Weighted cluster bounds for the periodic Anderson model on the square bilayer at n = 5/3

Spin-½ electrons move on an infinite two-dimensional lattice with sites A and B in each cell. Each site i also has a second orbital, labelled i′. Each cell's bonds, with the far end's cell offset in brackets, are of two types:
  α: A–A(1,0), B–B(1,0), A–A(0,1), B–B(0,1)
  β (between the layers): A–B
Each site has five bonds.

  H = −Σ_bonds t T_ij + Σ_sites [U₂ d_i′ + ε′ n_i′ − v T_ii′],

with T_ij = Σ_σ (c†_iσ c_jσ + h.c.), n_i = n_i↑ + n_i↓ and d_i = n_i↑ n_i↓. Here t = 1, U₂ = 6, ε′ = −3 and v = 1.5. There are n = 5/3 electrons per site, or 10/3 per cell, and e is the ground-state energy per site. How well do clusters of 2 to 4 sites, and stars, bound e from below?

Bounds are rounded outwards (lower ones down, upper ones up), and levels are rounded down unless marked “about”. Unless stated otherwise, gaps and percentages come from the printed numbers.

Single bonds. Sharing each site's terms equally among its bonds writes H − μ Σ (n_i + n_i′), with μ = −2.1, as a sum of two-site operators h.
  α, 4 per cell: h = −T_12 − 0.3(T_11′ + T_22′) + 1.2(d_1′ + d_2′) − 0.18(n_1′ + n_2′) + 0.42(n_1 + n_2). With N = 0 to 8 electrons the lowest levels are 0, −0.38 − 0.1√13 ≥ −0.7406, −1.4672, −1.6515, −1.6509, −0.8115, 0.2128, 2.14 − 0.1√13 ≥ 1.7794 and 3.36.
  β, 1 per cell: the same h as α.
A cell has ⟨Σ (n_i + n_i′)⟩ = 10/3, so e ≥ [4 × (−1.6515) − 1.6515 − 2.1 × 10/3]/2 ≥ −7.6288.

Stars. Give each site its own terms, with μ = −1, and half of each of its bonds. Its neighbours then enter through a single orbital 2, with hopping ½√(Σt²).
  Σt² = 5 × 1², so h = −√1.25 T_12 − 1.5 T_11′ + 6 d_1′ − 2 n_1′ + n_1, with lowest levels 0, −2.6961, −3.9285, −4.0816, −3.3294, −0.6628 and 4 for N = 0 to 6.
So e ≥ [2 × (−4.0816) − 1 × 10/3]/2 ≥ −5.7483.

Upper bounds come from trial states. Uncorrelated sites, filled at random so as to minimize just the on-site terms, have energy about −4.4432. A Hartree–Fock state (local spins up to 0.41 per orbital, a net spin of 0.03 per site) gives e ≤ −5.2753. Separate strips holding 3/5 of the bonds, in matrix-product states of bond dimension 50, give e ≤ −5.1126. A gap is the distance from a lower bound to −5.2753, relative to the energy −4.4432 + 5.2753 = 0.8321 gained over the uncorrelated sites.

Anderson's clusters. Averaging a ground state over the lattice's symmetries keeps its energy and gives equivalent terms equal means. All sites are equivalent. So if a cluster operator h has the same total coefficient, for each type of term, as one cell of H − μ Σ (n_i + n_i′), then 2e − (10/3)μ = ⟨h⟩, which is at least the lowest level λ of h over all sectors of particle number and Sᶻ. Each bound has its own best μ, and a cluster's means refer to a mixture of the lowest states of h with the right density. The table gives the lower bound on e when each total is shared equally, and when the shares are optimized. Sites are named by position, so B10 is site B of cell (1,0).
row | sites | shape | bonds | largest sector | equal weights | optimized | gap | seconds
(a) | A00 B00 A01 | path | 1α 1β | 400 | −7.5252 | −7.0452 | 213% | 1
(b) | A00 B00 A01 B01 | 4-ring | 2α 2β | 4900 | −6.8465 | −6.8465 | 189% | 2
(c) | A00 B00 A01 A10 | star | 2α 1β | 4900 | −6.7196 | −6.3568 | 130% | 11
At equal size, optimized (c) beats (b) despite having fewer bonds. No row reaches the star bound.

Number the sites as listed, from 1. Row (a) has bonds α 13, β 12. In its certificate, at μ = −1.93, h is the sum over rows of the coefficient times the average of the operators.
operators | equal share | mean at equal shares (uncertified) | optimized coefficient, rounded
T_ii′, total −3:
  T_11′ | 1/3 | 0.39 | −1.93
  T_22′ | 1/3 | 0.76 | 0
  T_33′ | 1/3 | 0.48 | −1.07
d_i′, total 12:
  d_1′ | 1/3 | 0.02 | 8.18
  d_2′ | 1/3 | 0.01 | 0
  d_3′ | 1/3 | 0.02 | 3.82
n_i′, total −2.14:
  n_1′ | 1/3 | 1.00 | −1.26
  n_2′ | 1/3 | 0.86 | 0
  n_3′ | 1/3 | 0.96 | −0.88
n_i, total 3.86:
  n_1 | 1/3 | 0.99 | 2.27
  n_2 | 1/3 | 0.24 | 0.02
  n_3 | 1/3 | 0.95 | 1.57
The terms that leave no choice add −4 T_13 − T_12.
With 0, 1, 2, … electrons the lowest levels are about 0.00, −3.37, −6.51, −7.50, −7.658, −7.658, −7.658, −7.653, −7.28, −4.36, 0.35, 7.34, 15.44. The proved minimum gives e ≥ [−7.6578 − 1.93 × 10/3]/2 ≥ −7.0456. A separate certificate, not shown, has less rounded coefficients, and its own minimum over all particle numbers gives −7.0452. Equal weights let ⟨n_1⟩ exceed ⟨n_2⟩ by 0.75, and the optimum brings both to about 0.83.

Reweighting (a) gains 0.4800, or 21% of its gap at equal weights. By the unrounded bounds of separate runs, reweighting only n_i′ with n_i gives 43% of that gain, only T_ii′ gives 6% and only d_i′ gives 1%. Reweighting all but n_i′ with n_i gives 12%, all but T_ii′ gives 47% and all but d_i′ gives 90%.

The gap 1.7699 of (a) splits among the terms of H by the difference of their uncertified means:
term | coefficient per site | mean in the bound | in the best trial state | part of the gap
T_ii′ | −1.5 | 0.74788 | 0.86305 | −0.1728
T_ij on α bonds | −2 | 1.56274 | 0.57504 | 1.9754
T_ij on β bonds | −0.5 | 0.77273 | 0.65194 | 0.0604
d_i′ | 6 | 0.01701 | 0.04644 | 0.1766
n_i′ | −3 | 0.83784 | 0.92781 | −0.2699
These approximate parts add up to 1.7697.

Result: −5.7483 ≤ e ≤ −5.2753, a gap of 57%. The lower bound comes from the stars, as worked above.